Casimir inequalities for a spin-(1, 1, ½) Heisenberg strip with three sites and one octagon per cell

Each cell n ∈ ℤ has spins aₙ, bₙ and cₙ of lengths 1, 1 and ½ (ħ = 1), and

H = Σₙ [aₙ·bₙ + aₙ·bₙ₊₁ + bₙ·cₙ₊₁ + cₙ·aₙ₊₂].

Bound the ground-state energy per cell, e, in exact rationals by adding angular momenta.

Bounds are rounded outwards (lower ones down, upper ones up), but a fraction's decimal after ≈ is rounded to the nearest. The gap and percentages come from the printed bounds, and the one after “at most” is rounded up.

Averaged over n, let x = ⟨aₙ·bₙ⟩, y = ⟨aₙ·bₙ₊₁⟩ and z = ⟨bₙ·cₙ₊₁ + cₙ·aₙ₊₂⟩/2, so that e = x + y + 2z. A block here is two groups of spins, with one coupling inside each and one between them. The pairs in a group of total length A add up to [A(A + 1) − Σs(s + 1)]/2, and groups of lengths A ≥ B have a scalar product in [−B(A + 1), AB]. A block's lowest level, averaged over its images under the lattice's symmetries, is a linear inequality on the means, and a linear program combines these.

Single bonds give x ≥ −2, y ≥ −2 and z ≥ −1, so e ≥ −2 − 2 − 2 = −6.

Blocks of three spins:
- a₁·(b₁ + b₂) ≥ −1×(2 + 1), so x + y ≥ −3 (the last optimum had −4).
- c₂·(b₁ + a₄) ≥ −½×(2 + 1), so z ≥ −3/4 (was −1).
Then e = (x + y) + 2z ≥ −3 − 3/2 = −9/2 = −4.5. An optimal point is x = −5/4, y = −7/4, z = −3/4.

Blocks of four spins:
- b₂·(a₁ + a₂ + c₃) ≥ −1×(5/2 + 1), so x + y + z ≥ −7/2 (was −15/4).
Then e = (x + y + z) + z ≥ −7/2 − 3/4 = −17/4 = −4.25. An optimal point is x = −1, y = −7/4, z = −3/4. Such blocks of five or six gain nothing in x, y and z alone.

Bring in the uncoupled p = ⟨aₙ·cₙ + cₙ·bₙ₊₁⟩/2, q = ⟨aₙ·aₙ₊₁ + bₙ·bₙ₊₁⟩/2, r = ⟨aₙ·cₙ₊₁ + cₙ·bₙ₊₂⟩/2 and t = ⟨aₙ·cₙ₊₂ + cₙ·bₙ₊₃⟩/2, which must cancel in the end:
- With a₁ + a₂ + c₃ of length ½, 3/2 or 5/2, 5 b₂·(a₁ + a₂ + c₃) + 2 (a₁·a₂ + a₁·c₃ + a₂·c₃) is at least −5 − 4 = −9, −25/2 − 1 = −27/2 or −35/2 + 4 = −27/2, so 5x + 5y + 5z + 2q + 2r + 2t ≥ −27/2.
- (a₁ + b₁ + c₂)² ≥ 3/4 (spin ½ or more) puts its three pairs' sum at or above (3/4 − 2×2 − 3/4)/2, so x + z + r ≥ −2.
- With a₁ + b₂ of length 0, 1 or 2, −4 c₁·(a₁ + b₂) + a₁·b₂ is at least 0 − 2 = −2, −2 − 1 = −3 or −4 + 1 = −3, so y − 8p ≥ −3.
- With a₂ + c₂ of length ½ or 3/2, −3 a₁·(a₂ + c₂) + 2 a₂·c₂ is at least −3/2 − 2 = −7/2 or −9/2 + 1 = −7/2, so 2p − 3q − 3r ≥ −7/2.
- With a₁ + a₂ of length 0, 1 or 2, −4 c₃·(a₁ + a₂) + a₁·a₂ is at least 0 − 2 = −2, −2 − 1 = −3 or −4 + 1 = −3, so q − 4r − 4t ≥ −3.
- a₁·c₃ ≤ ½×1, so t ≤ 1/2.
Then e = (59/305)(5x + 5y + 5z + 2q + 2r + 2t) + (2/61)(x + z + r) + (2/61)(y − 8p) + z + (8/61)(2p − 3q − 3r) + (2/305)(q − 4r − 4t) − (22/61)t ≥ −1593/610 − 4/61 − 6/61 − 3/4 − 28/61 − 6/305 − 11/61 = −1021/244 ≈ −4.1844. An optimal point is x = −419/244, y = −59/61, z = −3/4, p = 31/122, q = 53/61, r = 57/122, t = 1/2.

All two-group blocks of up to six among nine consecutive spins (ordered a₁, b₁, c₁, a₂, …), with 16 unknowns, give e ≥ −4.1398 from 12 inequalities, a separate certificate that is not printed. The uncoupled p, q, r and t were picked with hindsight, by trying subsets of the means in this program's certificate.

From above, take products of blocks in which two groups at full length are coupled to their least total spin. The projection theorem gives the moments, and a bond between blocks has their product. Periods of 1, 2 and 3 cells were searched.
- Single spins, repeated every cell: point a₁, c₁ up and b₁ down. Then x = −1, y = −1 and z = (−1/2 + 1/2)/2 = 0, so e ≤ −2.
- Pairs, repeated every two cells: couple b₁ with c₂ to total spin ½, pointing down, so that ⟨b₁·c₂⟩ = −1, ⟨bᶻ₁⟩ = −2/3 and ⟨cᶻ₂⟩ = 1/6; likewise a₃ with c₁, pointing up; point a₂ up and b₂ down. Then x = (−4/9 − 1)/2 = −13/18, y = −2/3 and z = (−2×1 + 2×1/6)/4 = −5/12, so e ≤ −20/9 ≈ −2.2222.
- Up to five spins, repeated every three cells: couple a₃ + a₄ + c₅ (spin 5/2) with c₁ + b₄ (spin 3/2) to total spin 1, pointing up, so that, for example, ⟨a₃·b₄⟩ = −7/5, ⟨c₁·c₅⟩ = −7/20, ⟨c₁·a₃⟩ = −7/10, ⟨aᶻ₃⟩ = 7/10, ⟨cᶻ₅⟩ = 7/20, ⟨cᶻ₁⟩ = −1/4 and ⟨bᶻ₄⟩ = −1/2; couple b₂ + b₃ (spin 2) with a₂ + c₃ (spin 3/2) to total spin ½, pointing down, so that, for example, ⟨a₂·b₂⟩ = −3/2, ⟨b₂·c₃⟩ = −3/4, ⟨bᶻ₂⟩ = −1/2, ⟨aᶻ₂⟩ = 1/3 and ⟨cᶻ₃⟩ = 1/6. Then x = (−7/5 − 3/2 − 7/20)/3 = −13/12, y = (−7/20 − 3/2 − 7/5)/3 = −13/12 and z = (−2×7/10 − 3/4 + 1/8 + 49/200 + 1/18)/6 = −194/675, so e ≤ −3701/1350 ≈ −2.7415.

Numerically, weighted clusters of 9 spins certify e ≥ −4.443 (0.1 s for the best cluster tried), and a matrix-product state of bond dimension 32 certifies e ≤ −3.678 (2 s). The gap between the rational bounds −4.1398 (from all two-group blocks) and −3701/1350 is 1.398, about 38% of |e| ≈ 3.678. By the numerical bounds, the rational lower bound's own error is at most 34% of that gap.

The matrix-product state has x = −1.206, y = −1.206, z = −0.633, p = 0.064, q = 0.608, r = 0.341 and t = 0.389 (uncertified). Its excess over −1021/244, which includes its own error, is the sum of each inequality's slack times its multiplier:

inequality | slack | multiplier | product
5x + 5y + 5z + 2q + 2r + 2t ≥ −27/2 | 0.951 | 59/305 | 0.184
x + z + r ≥ −2 | 0.502 | 2/61 | 0.016
y − 8p ≥ −3 | 1.282 | 2/61 | 0.042
z ≥ −3/4 | 0.117 | 1 | 0.117
2p − 3q − 3r ≥ −7/2 | 0.781 | 8/61 | 0.102
q − 4r − 4t ≥ −3 | 0.688 | 2/305 | 0.005
t ≤ 1/2 | 0.111 | 22/61 | 0.040

These products, from the rounded means, add up to 0.506.

With coupling J on the z bonds, e = x + y + 2Jz. Leaving out the uncoupled pairs, the inequalities above give:

J | optimal x, y, z | e ≥
0 to 1/2 | −1, −2, −1/2 | −3 − J
1/2 to 4 | −1, −7/4, −3/4 | −11/4 − (3/2)J